Which orbitals give the best lower bound from a few operators: 4 electrons in 4 orbitals of methylglyoxal with its C2–O3 bond stretched to 2.20 Å

Methylglyoxal (C₃H₄O₂, SMILES CC(=O)C=O, with its heavy atoms numbered from the left), with its C2–O3 bond stretched from 1.20 to 2.20 Å. We keep 4 electrons in 4 localized RHF/6-31G orbitals, and freeze the other 34. Filled in the mean field: 1 = σ(C2–O3), 2 = p(O3). Empty: 3 = p(C2), 4 = σ*(C2–O3).

Let a_p and b_p remove an up and a down electron from orbital p, and E_pq = a_p†a_q + b_p†b_q. Then H = Σ h_pq E_pq + ½ Σ (pq|rs) (E_pq E_rs − δ_qr E_ps) is defined by these rounded integrals, with h_pq = h_qp and (pq|rs) = (qp|rs) = (rs|pq). Any others are set to zero. That can drop small repulsion integrals, apart from their mean field, which we add to h. With that and the rounding, this H is only a model of the active space. Energies are in millihartree.
h11 = −1781, h22 = −1906, h33 = −1311, h44 = −1856, h12 = 1, h14 = 159, h23 = 34, h34 = −2
(11|11) = 605, (11|22) = 334, (11|33) = 510, (11|44) = 405, (22|22) = 776, (22|33) = 233, (22|44) = 664, (33|33) = 603, (33|44) = 293, (44|44) = 711
(12|12) = 6, (13|13) = 63, (14|14) = 95, (23|23) = 7, (24|24) = 35, (34|34) = 10
(11|14) = 93, (11|23) = 13, (22|14) = −132, (22|23) = −51, (33|14) = 110, (33|23) = 25, (44|14) = −116, (44|23) = −36
(12|13) = 8, (12|24) = −12, (12|34) = 4, (13|34) = 24, (14|23) = 20, (24|34) = −3

E₀ is the lowest energy of this finite-basis H for 4 electrons with total spin 0. ⟨H⟩ is linear in the moments γ_pq = ⟨E_pq⟩ and Γ(pq|rs) = ⟨E_pq E_rs⟩ − δ_qr γ_ps, the spin-free one- and two-electron reduced density matrices (RDMs). As H is real, we can take the state to be real, with γ_pq = γ_qp and Γ(pq|rs) = Γ(rs|pq) = Γ(qp|sr). Minimizing ⟨H⟩ over all values of the moments that meet a chosen set of necessary conditions is a semidefinite program, and gives a lower bound (the variational 2-RDM method, or bootstrap).

Our operators are the excitations E_pq, the triplet excitations M_pq = √6 b_p†a_q, the singlet pairs S_pq = b_q a_p + b_p a_q, the triplet pairs T_pq = √6 a_q a_p, the hole pairs S† and T†, and c_p = √2 a_p and c†. The square roots only clear fractions. Averaging a state over all directions of its spin leaves γ and Γ unchanged, so we always do so, for trial states too. Then γ and Γ determine the averages of our operators' products. Normal ordering gives
⟨E_pq†E_rs⟩ = δ_pr γ_qs + Γ(qp|rs)
⟨S_pq†S_rs⟩ = Γ(pr|qs) + Γ(ps|qr)
For holes, add 2δ_pq w_rs + 2δ_rs w_pq − δ_ps w_rq − δ_rq w_ps to each Γ(pq|rs), where w = δ − γ.

The N-representability conditions that we impose are:
- Sum rules, two for the number of electrons and one for the total spin: Σ γ_pp = 4, Σ_r Γ(pq|rr) = 3γ_pq and Σ_r Γ(pr|rq) = 0.
- Box bounds: 0 ≤ γ_pp ≤ 2, 0 ≤ Γ(pp|qq) ≤ 4, and any other γ is within ±1 and Γ within ±2.
- ⟨A†A⟩ ≥ 0 for each single operator A above.
- The square O†O has ⟨O†O⟩ ≥ 0 for every real combination O of the operators in a chosen basis, so that their moment matrix ⟨A†B⟩ is positive semidefinite. It has a block for each type of operator, and the constant 1 counts as type E. Complete blocks give the P (S, T), Q (S†, T†) and G (E, M) conditions.

This H is small enough to diagonalize, so we do that first. To make a trial state, we take the main kets of the exact lowest state, and optimize and round their amplitudes. This trial state, which we don't normalize, gives an upper bound. In its kets, pq creates the singlet pair a_p†b_q† + a_q†b_p†, and pp creates a_p†b_p†.
ψ = 20|11 22⟩ + 12|11 23⟩ − 12|14 23⟩ − 5|13 24⟩ − 3|11 44⟩ − 3|14 22⟩ − 2|22 33⟩ − 2|22 44⟩ − 2|23 44⟩ − |11 33⟩
Its energy is U ≈ −4727.272, and its correlation energy, counted from its first ket, is 58. The orbitals hold 1.58, 1.36, 0.64 and 0.42 electrons. By the gap we mean U minus the lower bound, and by a gain or loss a rise or fall of the lower bound. We also solve with complete blocks beforehand, and use that bound and E₀ to judge our progress and decide when to stop.

We start with these operators in the basis:
Complete blocks: M, S, T
The bound is then −5293.

A complete block is the same condition in any orbitals, but a few operators are not, and nor are the box bounds. We add up to 11 operators in these orbitals, and then start again in atom-centred orbitals that span the same space. To set that budget, we made a first run in each set of orbitals, not shown here. Each could go past 11 operators while its gap was still large, but had to stop once it had 23 or more. They added 11 and 11 respectively. We took the smallest number, but at least 11. At each step we look for single operators or small groups that would rule out the current minimizer, and shortlist them, mainly by cheap estimates that use ψ. We try each candidate by solving again, and keep the one that raises the bound most per operator. Those that we show or work through are picked afterwards: the winner, and a sample that favours large gains and violations. Choices are made before rounding, and ties or very near ties are broken arbitrarily. Gains, losses and computed bounds follow from the rounded gaps, so a very small gain or loss shows as zero. Moments, matrix entries, weights and other diagnostics are each rounded from unrounded values, so they can disagree in the last digits, or show as zero when small. Numbers are computed in floating point unless they are called proved. Proved bounds are rounded outwards, and the windows between them come from the printed numbers, as do percentages. By the minimizer we mean the optimal moments, taken near their analytic centre if they aren't unique.

In tables, O combines the new operators, and perhaps some already in the basis, so that its square has a negative average at the minimizer.

Steps 1 and 2, showing only what we keep:
step | gap | add | O | ⟨O†O⟩ | in ψ | gain
1 | 566 | E11, E14, E22 | E22 − 0.9 E11 − 0.4 E14 | −1.7 | 0.12 | 131
2 | 435 | E33 | E33 − 0.9 E22 | −1.1 | 1.2 | 190

The dual solution is a certificate: it writes ⟨H⟩ as the bound plus nonnegative terms, such as weighted squares. A term's slack is its value in ψ, so the slacks add up to the gap and show where the bound, or ψ, falls short. In a tight certificate, an operator's square can therefore have a large weight only if the operator nearly annihilates ψ. A certificate's split into squares isn't unique, so squares that we quote in different places can come from different splits.

Step 3. The gap is 244.8. We try 22 candidates, and show 7.
Terms with most slack, taking at most one from each block: the square of M43 − 0.52 M13 + 0.23 M42 − 0.05 M12 + … with weight 72 has 74; the square of E22 − 0.78 E11 − 0.7 E14 − 0.68 E33 with weight 139 has 45.
(a) The minimizer has γ44 = 0.88 (0.42 in ψ) and Γ(14|44) = 0.31 (0.08 in ψ; coefficient −232 in ⟨H⟩, counting every term with this moment). For A = S14†, B = S44† and C = S11†,
⟨A†A⟩ = 2 − γ11 − γ44 + Γ(11|44) + Γ(14|41) = 0.84
⟨A†B⟩ = −2γ14 + 2Γ(14|44) = 1.05, ⟨B†B⟩ = 4 − 4γ44 + 2Γ(44|44) = 1.11
⟨A†C⟩ = −2γ14 + 2Γ(11|14) = −0.44, ⟨B†C⟩ = 2Γ(14|14) = −0.66, ⟨C†C⟩ = 4 − 4γ11 + 2Γ(11|11) = 0.74
So O = A − B − 0.3C has ⟨O†O⟩ = −0.22, against 1.0 in ψ.
Adding S11†, S14† and S44† gains 2.6.
(b) The minimizer has Γ(11|33) = 0.32 (0.87 in ψ) and γ33 = 0.83 (0.64 in ψ). For A = E33, B = E11, C = E14 and D = 1,
⟨A†A⟩ = γ33 + Γ(33|33) = 1.06
⟨A†B⟩ = Γ(11|33) = 0.32, ⟨B†B⟩ = γ11 + Γ(11|11) = 2.30
⟨A†C⟩ = Γ(14|33) = −0.36, ⟨B†C⟩ = γ14 + Γ(11|14) = −0.65, ⟨C†C⟩ = γ44 + Γ(14|41) = 0.86
⟨A†D⟩ = γ33 = 0.83, ⟨B†D⟩ = γ11 = 1.31, ⟨C†D⟩ = γ14 = −0.21, ⟨D†D⟩ = 1
So O = A + 0.8B + 0.6C − 1.6D has ⟨O†O⟩ = −0.75, against 0.065 in ψ.
Adding the constant gains 97.0.
Gains from other candidates: E32 → 34.7; E41 → 21.8; E44 → 97.0; S14†, S22† and S44† → 7.9; S14† and S44† → 2.1.
We keep the constant.

Step 4. The gap is 147.8. We try 17 candidates, and show 6.
Terms with most slack: the square of S11 + 0.63 S44 + 0.54 S14 + 0.46 S33 + … with weight 23 has 27; the square of E33 + 0.89 E11 + 0.73 E14 − 1.49 + … with weight 224 has 23; the square of T34 − 0.79 T24 − 0.35 T12 + 0.03 T13 + … with weight 22 has 22.
(a) The minimizer has Γ(11|23) = −0.36 (0.88 in ψ; coefficient 26 in ⟨H⟩) and Γ(14|22) = 0.33 (−0.51 in ψ; coefficient −264 in ⟨H⟩). For A = E11, B = E22, C = E23 and D = E14,
⟨A†A⟩ = γ11 + Γ(11|11) = 1.72
⟨A†B⟩ = Γ(11|22) = 1.36, ⟨B†B⟩ = γ22 + Γ(22|22) = 1.71
⟨A†C⟩ = Γ(11|23) = −0.36, ⟨B†C⟩ = γ23 + Γ(22|23) = 0.72, ⟨C†C⟩ = γ33 + Γ(23|32) = 1.44
⟨A†D⟩ = γ14 + Γ(11|14) = −0.62, ⟨B†D⟩ = Γ(14|22) = 0.33, ⟨C†D⟩ = Γ(14|32) = −0.71, ⟨D†D⟩ = γ44 + Γ(14|41) = 1.36
So O = A − B + 0.9C + 0.8D has ⟨O†O⟩ = −1.7, against 0.76 in ψ.
Adding E23 gains 63.2.
(b) The minimizer has γ44 = 0.92 (0.42 in ψ) and Γ(14|44) = 0.43 (0.08 in ψ; coefficient −232 in ⟨H⟩). For A = S14†, B = S44† and C = S22†,
⟨A†A⟩ = 2 − γ11 − γ44 + Γ(11|44) + Γ(14|41) = 0.91
⟨A†B⟩ = −2γ14 + 2Γ(14|44) = 1.053, ⟨B†B⟩ = 4 − 4γ44 + 2Γ(44|44) = 1.23
⟨A†C⟩ = 2Γ(12|42) = 0.08, ⟨B†C⟩ = 2Γ(24|24) = −0.16, ⟨C†C⟩ = 4 − 4γ22 + 2Γ(22|22) = 0.36
So O = A − 0.9B − 0.5C has ⟨O†O⟩ = −0.12, against 0.66 in ψ.
Adding S14†, S22† and S44† gains 1.4.
Gains from other candidates: E23, E32 and E41 → 124.5; E23 and E41 → 120.7; E32 → 30.0; E41 → 62.1.
We keep E23, which moves an electron from p(C2) to p(O3).

Step 5. The gap is 84.6. We try 16 candidates, and show 6.
Terms with most slack: the square of S44 + 0.79 S11 + 0.41 S33 + 0.24 S22 + … with weight 24 has 18; the square of M14 + 0.62 M44 + 0.49 M33 − 0.41 M23 + … with weight 19 has 17.
add | O | ⟨O†O⟩ | in ψ | gain
E32 | E14 + 0.9 E11 − 0.9 E22 + 0.4 E32 | −0.25 | 0.27 | 11.3
E41 | E11 + 0.9 E14 − 0.8 E22 + 0.6 E41 | −0.66 | 0.52 | 57.5
S11†, S14† | S11† + S14† | −0.16 | 0.41 | 1.0
S11†, S22†, S44† | S11† + 0.6 S22† + 0.6 S44† | −0.36 | 0.44 | 2.0
S11†, S44† | S11† + 0.6 S44† | −0.094 | 0.55 | 1.0
S12†, S24† | S24† − 0.5 S12† | −0.19 | 0.038 | 2.4
We keep E41, which moves an electron from σ(C2–O3) to σ*(C2–O3).

Step 6. The gap is 27.09. We try 22 candidates.
Slack in each block or other part of the certificate, leaving out any that rounds to zero: single operators 1.3, E 8.0, M 8.6, S 5.0, T 4.2.
Terms with most slack: the square of E11 + 0.88 E33 + 0.69 E14 − 1.55 + … with weight 224 has 7; the square of M12 + 0.86 M24 − 0.33 M42 − 0.32 M31 + … with weight 7.0 has 5.
The off-diagonal moments that lower the minimizer's energy most, relative to ψ, are Γ(11|14) = −0.58 (−0.49 in ψ; coefficient 186 in ⟨H⟩), γ14 = −0.47 (−0.42 in ψ; coefficient 318 in ⟨H⟩) and γ23 = 0.37 (0.49 in ψ; coefficient 68 in ⟨H⟩).
As a check, we then solve for each operator not yet in block E, with these gains: E12 → 0.01; E13 → 0.00; E21 → 0.03; E24 → 0.02; E31 → 0.02; E32 → 3.83; E34 → 0.01; E42 → 0.01; E43 → 0.02; E44 → 0.00.
The best of these is also the best of our candidates. We keep E32, which moves an electron from p(O3) to p(C2).

Step 7. The gap is 23.26. We try 24 candidates, and show 9.
(a) The minimizer has Γ(12|42) = 0.06 (−0.02 in ψ; coefficient −24 in ⟨H⟩) and Γ(24|24) = −0.19 (−0.10 in ψ; coefficient 35 in ⟨H⟩). For A = S22†, B = S14† and C = S44†,
⟨A†A⟩ = 4 − 4γ22 + 2Γ(22|22) = 0.08
⟨A†B⟩ = 2Γ(12|42) = 0.12, ⟨B†B⟩ = 2 − γ11 − γ44 + Γ(11|44) + Γ(14|41) = 0.66
⟨A†C⟩ = 2Γ(24|24) = −0.38, ⟨B†C⟩ = −2γ14 + 2Γ(14|44) = 1.09, ⟨C†C⟩ = 4 − 4γ44 + 2Γ(44|44) = 2.30
So O = A − 0.8B + 0.5C has ⟨O†O⟩ = −0.37, against 0.10 in ψ.
Adding S14†, S22† and S44† gains 1.77.
(b) The minimizer has Γ(11|33) = 0.79 (0.87 in ψ). For A = S13† and B = S34†,
⟨A†A⟩ = 2 − γ11 − γ33 + Γ(11|33) + Γ(13|31) = 0
⟨A†B⟩ = −γ14 + Γ(13|34) + Γ(14|33) = 0.15, ⟨B†B⟩ = 2 − γ33 − γ44 + Γ(33|44) + Γ(34|43) = 1.39
So O = A − 0.1B has ⟨O†O⟩ = −0.016, against 0.035 in ψ.
Adding S13† and S34† gains 0.30.
(c) The minimizer has Γ(11|33) = 0.79 (0.87 in ψ) and Γ(12|31) = −0.53 (−0.48 in ψ; coefficient 16 in ⟨H⟩). For A = S13† and B = S12†,
⟨A†A⟩ = 2 − γ11 − γ33 + Γ(11|33) + Γ(13|31) = 0
⟨A†B⟩ = −γ23 + Γ(11|23) + Γ(12|31) = −0.15, ⟨B†B⟩ = 2 − γ11 − γ22 + Γ(11|22) + Γ(12|21) = 0.50
So O = A + 0.3B has ⟨O†O⟩ = −0.045, against 0.025 in ψ.
Adding S12† and S13† gains 0.80.
Gains from other candidates: E12, E13 and E42 → 0.62; E12, E24 and E42 → 0.51; E13 and E24 → 0.37; E13 and E31 → 0.38; S11†, S22† and S44† → 0.11; S13† and S24† → 0.43.
We keep S14†, S22† and S44†.

With 11 operators added, the bound is −4748.76 and the gap is 21.49.

The sum-of-squares certificate for the conditions that we chose, rounded to rational numbers and verified in exact arithmetic, proves E₀ ≥ −4748.77. These are some of its main squares:
weight | operator | slack
226 | E11 + 0.91 E33 + 0.71 E14 − 1.61 + … | 5.8
51 | S13 + 0.62 S34 − 0.16 S24 + … | 1.1
5.4 | T24 − 0.82 T12 + 0.78 T13 + 0.69 T34 + … | 2.1
To see why T13 and T12 go together, note that T13|11 23⟩ = T12|11 22⟩. These kets have amplitudes 12 and 20 in ψ, so they cancel in T13 − 0.6 T12. Its square averages to 1.0 in ψ, against 1.5 for T13 alone.

With the trial state, we have proved −4748.77 ≤ E₀ ≤ −4727.27, a window of 21.50, or 37% of ψ's correlation energy. Our earlier diagonalization gave E₀ ≈ −4728.97, so the lower bound is off by 19.80 and the upper by 1.70.

Now take atom-centred orbitals. In terms of the first set of orbitals χ, they are:
1 = sp(C2→O3) ≈ 0.93χ1 + 0.38χ4
2 = p(O3→C2) ≈ 0.38χ1 − 0.93χ4
3 = p(O3) ≈ χ2 − 0.08χ3
4 = p(C2) ≈ 0.08χ2 + χ3
The integrals are rounded afresh, so E₀ may change a little:
h11 = −1681, h22 = −1957, h33 = −1908, h44 = −1310, h12 = −87, h13 = 1, h14 = −1, h24 = 2, h34 = −13
(11|11) = 693, (11|22) = 316, (11|33) = 287, (11|44) = 558, (22|22) = 801, (22|33) = 714, (22|44) = 243, (33|33) = 785, (33|44) = 226, (44|44) = 606
(12|12) = 6, (14|14) = 73, (23|23) = 40
(11|12) = 4, (11|34) = −2, (22|12) = −24, (22|34) = −5, (33|12) = −22, (33|34) = −7, (44|12) = −2, (44|34) = −6
(13|14) = 2, (13|23) = −2, (14|23) = 4, (14|24) = 2

As before, we first diagonalize H, solve with complete blocks, and make a trial state:
ψ = 20|12 34⟩ + 19|11 33⟩ + 11|12 33⟩ + 9|22 34⟩ + 7|14 23⟩ + 6|11 34⟩ − 5|11 22⟩ + 3|22 33⟩ + 2|22 44⟩ − 2|33 44⟩
Its energy is U ≈ −4731.127. The orbitals hold 1.13, 0.89, 1.28 and 0.70 electrons.

With the same starting basis, the bound is −5300.

Step 1. The gap is 569. We try 5 candidates.
Terms with most slack: the square of T14 − 0.73 T23 + 0.16 T13 − 0.11 T24 + … with weight 132 has 208; the square of M24 − 0.81 M13 + 0.43 M42 − 0.39 M31 + … with weight 68 has 120.
(a) The minimizer has Γ(22|44) = 1.96 (0.75 in ψ) and Γ(22|33) = 0.07 (0.98 in ψ). For A = E11, B = E22, C = E33 and D = E44,
⟨A†A⟩ = γ11 + Γ(11|11) = 0.99
⟨A†B⟩ = Γ(11|22) = 0.98, ⟨B†B⟩ = γ22 + Γ(22|22) = 1.05
⟨A†C⟩ = Γ(11|33) = 1.96, ⟨B†C⟩ = Γ(22|33) = 0.07, ⟨C†C⟩ = γ33 + Γ(33|33) = 1.05
⟨A†D⟩ = Γ(11|44) = 0.01, ⟨B†D⟩ = Γ(22|44) = 1.96, ⟨C†D⟩ = Γ(33|44) = 0.98, ⟨D†D⟩ = γ44 + Γ(44|44) = 0.99
So O = A − B − C + D has ⟨O†O⟩ = −7.5, against 1.0 in ψ.
Adding E11, E22, E33 and E44 gains 453.
(b) The minimizer has Γ(22|44) = 1.96 (0.75 in ψ), γ11 = 0.99, γ22 = 1.01, γ44 = 0.99, Γ(11|11) = 0.01, Γ(11|22) = 0.98, Γ(11|44) = 0.01, Γ(22|22) = 0.04 and Γ(44|44) = 0.01. For O = E22 − 0.9 E44 − 0.4 E11,
⟨O†O⟩ = [γ22 + Γ(22|22)] + 0.81[γ44 + Γ(44|44)] + 0.16[γ11 + Γ(11|11)] − 1.8Γ(22|44) − 0.8Γ(11|22) + 0.72Γ(11|44) = 1.05 + 0.81 + 0.16 − 3.53 − 0.78 + 0.01 = −2.28, against 0.43 in ψ.
Adding E11, E22 and E44 gains 277.
Gains from other candidates: E11 and E33 → 42; E11, E33 and E44 → 299; E22 and E44 → 42.
We keep E11, E22, E33 and E44. Note that E11|11 33⟩ = E33|11 33⟩. So this ket of ψ is annihilated by E11 − E33. Its square averages to 0.30 in ψ, against 1.6 for E11 alone. The new certificate has E33 in the square of E11 + 0.94 E44 − 0.8 E33 − 0.66 E22, with weight 108.

Step 2. The gap is 115.7. We try 18 candidates, and show 7.
Slack by part: E 70, M 30, S 13, T 3.
Terms with most slack: the square of E11 + 0.94 E44 − 0.8 E33 − 0.66 E22 with weight 108 has 70.
(a) The minimizer has Γ(12|33) = 1.28 (0.93 in ψ; coefficient −44 in ⟨H⟩) and Γ(11|33) = 1.79 (1.56 in ψ). For A = E11, B = E33, C = E21 and D = E22,
⟨A†A⟩ = γ11 + Γ(11|11) = 1.52
⟨A†B⟩ = Γ(11|33) = 1.79, ⟨B†B⟩ = γ33 + Γ(33|33) = 2.14
⟨A†C⟩ = Γ(11|12) = 0.53, ⟨B†C⟩ = Γ(12|33) = 1.28, ⟨C†C⟩ = γ11 + Γ(12|21) = 1.79
⟨A†D⟩ = Γ(11|22) = 0.73, ⟨B†D⟩ = Γ(22|33) = 0.97, ⟨C†D⟩ = γ12 + Γ(12|22) = 1.25, ⟨D†D⟩ = γ22 + Γ(22|22) = 1.10
So O = A − 0.9B + 0.7C − 0.5D has ⟨O†O⟩ = −0.42, against 0.15 in ψ.
Adding E21 gains 46.4.
(b) The minimizer has γ12 = 0.89 (0.70 in ψ; coefficient −174 in ⟨H⟩). For A = S11†, B = S12† and C = S44†,
⟨A†A⟩ = 4 − 4γ11 + 2Γ(11|11) = 0.351
⟨A†B⟩ = −2γ12 + 2Γ(11|12) = −0.714, ⟨B†B⟩ = 2 − γ11 − γ22 + Γ(11|22) + Γ(12|21) = 1.39
⟨A†C⟩ = 2Γ(14|14) = −0.09, ⟨B†C⟩ = 2Γ(14|24) = −0.10, ⟨C†C⟩ = 4 − 4γ44 + 2Γ(44|44) = 1.60
So O = A + 0.5B + 0.1C has ⟨O†O⟩ = −0.028, against 0.020 in ψ.
Adding S11†, S12† and S44† gains 0.7.
Gains from other candidates: E34 → 17.7; E43 → 5.3; S11† and S22† → 0.3; S12†, S22† and S33† → 0.5; S14† and S24† → 0.2.
We keep E21, which moves an electron from sp(C2→O3) to p(O3→C2). The new certificate has E21 in the square of E11 − 0.87 E33 − 0.8 E22 + 0.36 E21 + …, with weight 114, and its cross terms with E21 supply −65 of the coefficient −174 of γ12 in ⟨H⟩.

Step 3. The gap is 69.3. We try 17 candidates, and show 6.
Slack by part: E 29, M 23, S 9, T 8.
(a) The minimizer has γ33 = 1.33 (1.28 in ψ) and Γ(13|23) = −0.03 (0.05 in ψ; coefficient −4 in ⟨H⟩). For A = S33†, B = S22† and C = S12†,
⟨A†A⟩ = 4 − 4γ33 + 2Γ(33|33) = 0.05
⟨A†B⟩ = 2Γ(23|23) = −0.29, ⟨B†B⟩ = 4 − 4γ22 + 2Γ(22|22) = 0.82
⟨A†C⟩ = 2Γ(13|23) = −0.07, ⟨B†C⟩ = −2γ12 + 2Γ(12|22) = −1.03, ⟨C†C⟩ = 2 − γ11 − γ22 + Γ(11|22) + Γ(12|21) = 1.42
So O = A + 0.8B + 0.6C has ⟨O†O⟩ = −0.45, against 0.12 in ψ.
Adding S12†, S22† and S33† gains 1.8.
(b) The minimizer has Γ(11|33) = 1.74 (1.56 in ψ) and γ34 = 0.66 (0.49 in ψ; coefficient −26 in ⟨H⟩). For A = E33, B = E11, C = E34 and D = E44,
⟨A†A⟩ = γ33 + Γ(33|33) = 2.018
⟨A†B⟩ = Γ(11|33) = 1.736, ⟨B†B⟩ = γ11 + Γ(11|11) = 1.54
⟨A†C⟩ = γ34 + Γ(33|34) = 1.245, ⟨B†C⟩ = Γ(11|34) = 0.77, ⟨C†C⟩ = γ44 + Γ(34|43) = 1.30
⟨A†D⟩ = Γ(33|44) = 0.64, ⟨B†D⟩ = Γ(11|44) = 0.52, ⟨C†D⟩ = Γ(34|44) = 0.07, ⟨D†D⟩ = γ44 + Γ(44|44) = 0.68
So O = A − 0.8B − 0.5C − 0.3D has ⟨O†O⟩ = −0.13, against 0.11 in ψ.
Adding E34 gains 2.2.
Gains from other candidates: E12 → 39.5; E43 → 3.1; S13† and S23† → 0.1; S22†, S33† and S34† → 0.5.
We keep E12, which moves an electron from p(O3→C2) to sp(C2→O3). The new certificate has E12 in the square of E11 − 0.75 E22 − 0.71 E33 − 0.33 E12 + …, with weight 138, and its cross terms with E12 supply −90 of the coefficient −174 of γ12 in ⟨H⟩.

Step 4. The gap is 29.81. We try 22 candidates, and show 9.
Terms with most slack: the square of E11 − 0.75 E22 − 0.71 E33 + 0.61 E44 + … with weight 138 has 8; the square of M42 − 0.86 M23 + 0.85 M32 − 0.84 M14 + … with weight 2.3 has 3.9.
Off the diagonal, the energy is lowered most by γ34 = 0.62 (0.49 in ψ; coefficient −26 in ⟨H⟩), Γ(14|14) = −0.08 (−0.05 in ψ; coefficient 73 in ⟨H⟩) and Γ(22|34) = 0.65 (0.43 in ψ; coefficient −10 in ⟨H⟩).
add | O | ⟨O†O⟩ | in ψ | gain
E14, E23 | E14 + 0.6 E23 | −0.14 | 0.053 | 1.06
E14, E23, E24 | E14 + 0.5 E23 + 0.2 E24 | −0.14 | 0.039 | 1.22
E14, E23, E42 | E14 + 0.6 E23 + 0.1 E42 | −0.15 | 0.056 | 1.36
E34 | E33 − 0.8 E11 − 0.5 E34 | −0.16 | 0.15 | 4.23
E43 | E22 − 0.7 E44 − 0.4 E11 + 0.4 E12 − 0.26 E21 − 0.13 E43 | −0.0081 | 0.074 | 0.33
S12†, S22†, S33† | S33† + 0.7 S22† + 0.4 S12† | −0.33 | 0.052 | 1.90
S14†, S24† | S14† + 0.5 S24† | −0.077 | 0.036 | 0.71
S22†, S33† | S33† + 0.4 S22† | −0.12 | 0.037 | 1.44
S33†, S44† | S33† − 0.06 S44† | −0.0057 | 0.058 | 0.08
We keep E34, which moves an electron from p(C2) to p(O3). The new certificate has E34 in the square of E11 − 0.77 E33 − 0.57 E22 + 0.07 E34 + …, with weight 124, and its cross terms with E34 supply all of the coefficient −14 of Γ(33|34) in ⟨H⟩.

Step 5. The gap is 25.58. We try 18 candidates, and show 6.
add | O | ⟨O†O⟩ | in ψ | gain
E13, E14, E23 | E14 + 0.7 E23 + 0.3 E13 | −0.15 | 0.040 | 1.16
E14, E23, E32 | E14 + 0.6 E23 + 0.3 E32 | −0.10 | 0.055 | 0.58
E43 | E22 − E44 − 0.3 E11 − 0.3 E21 + 0.2 E12 + 0.2 E43 | −0.034 | 0.14 | 1.53
S11†, S22†, S33† | S33† + 0.5 S22† − 0.3 S11† | −0.21 | 0.028 | 1.52
S12†, S22†, S33† | S33† + 0.7 S22† + 0.3 S12† | −0.32 | 0.050 | 1.78
S22†, S33† | S33† + 0.5 S22† | −0.14 | 0.074 | 1.22
We keep E43, which moves an electron from p(O3) to p(C2).

Step 6. The gap is 24.05. We try 17 candidates, and show 6.
Slack by part: E 6.3, M 5.6, S 7.6, T 4.6.
add | O | ⟨O†O⟩ | in ψ | gain
E13, E14, E23 | E14 + 0.7 E23 + 0.2 E13 | −0.15 | 0.035 | 3.12
E14, E23 | E14 + 0.6 E23 | −0.10 | 0.053 | 1.96
E14, E24 | E14 + 0.5 E24 | −0.083 | 0.036 | 1.00
E32, E41 | E32 + 0.7 E41 | −0.021 | 0.11 | 0.09
S14†, S24† | S14† + 0.5 S24† | −0.13 | 0.036 | 1.60
S22†, S33† | S33† + 0.5 S22† | −0.15 | 0.074 | 1.02
We keep E13, E14 and E23.

With 11 operators added, the bound is −4752.06 and the gap is 20.93.

The sum-of-squares certificate for the conditions that we chose, rounded to rational numbers and verified in exact arithmetic, proves E₀ ≥ −4752.06. These are some of its main squares:
weight | operator | slack
135 | E11 − 0.75 E33 − 0.71 E22 + 0.68 E44 + … | 6.6
18 | S22 − 0.73 S12 + 0.55 S11 + 0.29 S33 + … | 1.5
8.1 | M13 + 0.85 M23 − 0.49 M32 + 0.32 M31 + … | 4.5
Note that S22|22 34⟩ = S12|12 34⟩. These kets have amplitudes 9 and 20 in ψ, so they cancel in S22 − 0.45 S12. Its square averages to 0.076 in ψ, against 0.38 for S22 alone.
Note that M13|12 33⟩ = −M23|11 33⟩. These kets have amplitudes 11 and 19 in ψ, so they cancel in M13 + 0.58 M23. Its square averages to 0.32 in ψ, against 1.1 for M13 alone.

With the trial state, we have proved −4752.06 ≤ E₀ ≤ −4731.12, a window of 20.94. Our earlier diagonalization gave E₀ ≈ −4732.70, so the lower bound is off by 19.36 and the upper by 1.58.

Each set of orbitals has its own trial state, and complete blocks would leave them gaps of 14.81 and 14.54. So to compare them, we give how far each gap is above that:
operators added, at most | localized orbitals | atom-centred orbitals
0 | 551 | 554
2 | 551 | 554
4 | 230.0 | 101.2
7 | 12.28 | 11.04
9 | 8.45 | 9.51
11 | 6.68 | 6.39